A one-dimensional cluster ABCD with contact forces

The real line holds one particle A of mass 1, one particle B of mass 2, one particle C of mass 2 and a fixed centre D. H = Σpᵢ²/2mᵢ + Σgᵢⱼδ(xᵢ − xⱼ) over six pairs (ħ = 1), where g(AB) = −3, g(AC) = 1, g(AD) = −2, g(BC) = 0, g(BD) = −3 and g(CD) = −2. Is ABCD stable, and where is the bottom E of its spectrum?

Decimal bounds, including those on the margin of stability, are rounded outwards (lower ones down, upper ones up). Percentages come from the printed bounds.

A pair of reduced mass μ has the cusp exp(−κ|x|), with κ = −μg: κ(AB) = 3 × 2/3 = 2, κ(AC) = −1 × 2/3 = −2/3, κ(AD) = 2 × 1 = 2, κ(BC) = 0 × 1 = 0, κ(BD) = 3 × 2 = 6 and κ(CD) = 2 × 2 = 4. So AB is bound at −½ × 2 × 3 = −3, AD is bound at −½ × 2 × 2 = −2, BD is bound at −½ × 6 × 3 = −9 and CD is bound at −½ × 4 × 2 = −4.

Share each particle's kinetic energy equally among its attractive pairs (two for A, two for B, one for C), which then have reduced masses μ(AB) = 4/3, μ(AD) = 2, μ(BD) = 4 and μ(CD) = 2. Dropping the AC repulsion leaves E ≥ −Σμg²/2 = −32.

Barta: E is at least the least Hψ/ψ of any positive ψ. The product ψ of the six cusps cancels every δ, and decays in each gap at the rate a = Σκ of the pairs spanning it. With vᵢ = −∂ᵢ ln ψ/mᵢ, the twelve orderings up to reflection have
ordering | a | v | Hψ/ψ = −Σ½mv² | probability, rounded to sum to 1
ABCD | 10/3, 22/3, 12 | −10/3, −2, −7/3, 0 | −15 | 0.0653
ABDC | 10/3, 22/3, 10/3 | −10/3, −2, 0, 5/3 | −37/3 | 0.2350
ACBD | 10/3, 8, 12 | −10/3, −7/3, −2, 0 | −15 | 0.0598
ACDB | 10/3, 8, 8 | −10/3, −7/3, 0, 4 | −27 | 0.0898
ADBC | 10/3, 34/3, 10/3 | −10/3, 0, 4, 5/3 | −73/3 | 0.1521
ADCB | 10/3, 34/3, 8 | −10/3, 0, 5/3, 4 | −73/3 | 0.0634
BACD | 8, 22/3, 12 | −4, 2/3, −7/3, 0 | −65/3 | 0.0272
BADC | 8, 22/3, 10/3 | −4, 2/3, 0, 5/3 | −19 | 0.0979
BCAD | 8, 34/3, 12 | −4, −5/3, −2/3, 0 | −19 | 0.0176
BDAC | 8, 8, 10/3 | −4, 0, 14/3, 5/3 | −89/3 | 0.0898
CABD | 10/3, 8, 12 | −5/3, −14/3, −2, 0 | −53/3 | 0.0598
CBAD | 10/3, 34/3, 12 | −5/3, −4, −2/3, 0 | −19 | 0.0423
The least value, in BDAC, proves E ≥ −89/3 ≥ −29.6667. The probabilities go as 1/Πa, and averaging with their unrounded values gives E ≤ −54451/2757 ≤ −19.7500.

The v need not be a gradient. Squaring ∂ᵢ + mᵢvᵢ proves E ≥ −max Σ½mv² whenever the separation speeds of two neighbours, before and after their exchange, add up to at least −2g: 6 for AB, −2 for AC, 4 for AD, 0 for BC, 6 for BD and 4 for CD. The centre D keeps v = 0. The optimum rounds to this, with v reversed and negated in mirror images.
ordering | v | Σ½mv²
ABCD | −4.39, −2.46, −2.16, 0 | 20.35325
ABDC | −4.58, −2.55, 0, 1.84 | 20.3763
ACBD | −3.89, −2.37, −2.67, 0 | 20.31185
ACDB | −2.9, −2.26, 0, 3.33 | 20.4015
ADBC | −3.45, 0, 3.45, 1.59 | 20.38185
ADCB | −2.97, 0, 1.74, 3.6 | 20.39805
BACD | −3.88, 0.19, −2.3, 0 | 20.36245
BADC | −4.17, −0.2, 0, 1.7 | 20.2989
BCAD | −4.19, −1.52, −1.03, 0 | 20.39695
BDAC | −3.44, 0, 3.8, 1.16 | 20.3992
CABD | −1.37, −4.89, −2.56, 0 | 20.38655
CBAD | −1.55, −4.22, −0.55, 0 | 20.36215
In ABDC, for instance, AB has 2.03 + 3.97 = 6 with BADC, BD has 2.55 + 3.45 = 6 with ADBC and DC has 1.84 + 2.16 = 4 with ABCD. Hence E ≥ −20.4015.

For an upper bound, let the rate in a gap depend freely on the two groups that it separates: a = 3.6 for A–BCD, 7.6 for B–ACD, 3.3 for C–ABD, 12.4 for D–ABC, 8.2 for AB–CD, 7.7 for AC–BD and 11 for AD–BC.
ordering | probability, rounded to sum to 1 | v | Σ½mv² | contacts Σga
ABCD | 0.0554 | −3.6, −2.3, −2.1, 0 | 16.18 | −10.8 − 24.8 = −35.6
ABDC | 0.2081 | −3.6, −2.3, 0, 1.65 | 14.49 | −10.8 − 24.6 − 6.6 = −42
ACBD | 0.0590 | −3.6, −2.05, −2.35, 0 | 16.21 | 3.6 − 37.2 = −33.6
ACDB | 0.0962 | −3.6, −2.05, 0, 3.8 | 25.12 | 3.6 − 15.4 − 22.8 = −34.6
ADBC | 0.1552 | −3.6, 0, 3.85, 1.65 | 24.03 | −7.2 − 33 = −40.2
ADCB | 0.0674 | −3.6, 0, 1.7, 3.8 | 23.81 | −7.2 − 22 = −29.2
BACD | 0.0262 | −3.8, −0.6, −2.1, 0 | 19.03 | −22.8 + 8.2 − 24.8 = −39.4
BADC | 0.0986 | −3.8, −0.6, 0, 1.65 | 17.34 | −22.8 − 16.4 − 6.6 = −45.8
BCAD | 0.0196 | −3.8, −1.7, −1.4, 0 | 18.31 | 11 − 24.8 = −13.8
BDAC | 0.1050 | −3.8, 0, 4.4, 1.65 | 26.84 | −22.8 − 15.4 + 3.3 = −34.9
CABD | 0.0643 | −1.65, −4.4, −2.35, 0 | 17.93 | 3.3 − 23.1 − 37.2 = −57
CBAD | 0.0450 | −1.65, −3.85, −1.4, 0 | 18.53 | −33 − 24.8 = −57.8
The unrounded entries give E ≤ −19.9923, and sums of 3, 8 and 24 such functions give −20.0368, −20.1258 and −20.1603 (0.99 s).

Against E ≤ −20.1603, relative gaps are 59% for shared kinetic energy, 47% for Barta and 1.1% for the unrounded v, whose bound is −20.3730 (30 ms). Dropping the AC repulsion lowers that to −22.039. Uncertified, the optimum's multipliers (and the trial state) give probability 0.172 (0.192) to ABDC, 0.165 (0.159) to ADBC and 0.132 (0.112) to BDAC, the trial state's three likeliest orderings, while ⟨δ⟩ is 3.07 (2.97) for AB, 1.40 (1.52) for AC, 3.19 (3.20) for AD, 2.21 (2.23) for BC, 6.55 (6.50) for BD and 3.47 (3.52) for CD.

The same bound on the fragments gives thresholds of at least −18.0558 for C + ABD, −13 for A + BCD, −9 for AC + BD, −7 for AB + CD, at least −4.9262 for B + ACD, at least −3.0001 for D + ABC and −2 for AD + BC. So ABCD is stable, by at least 2.1045, or about 10% of |E|.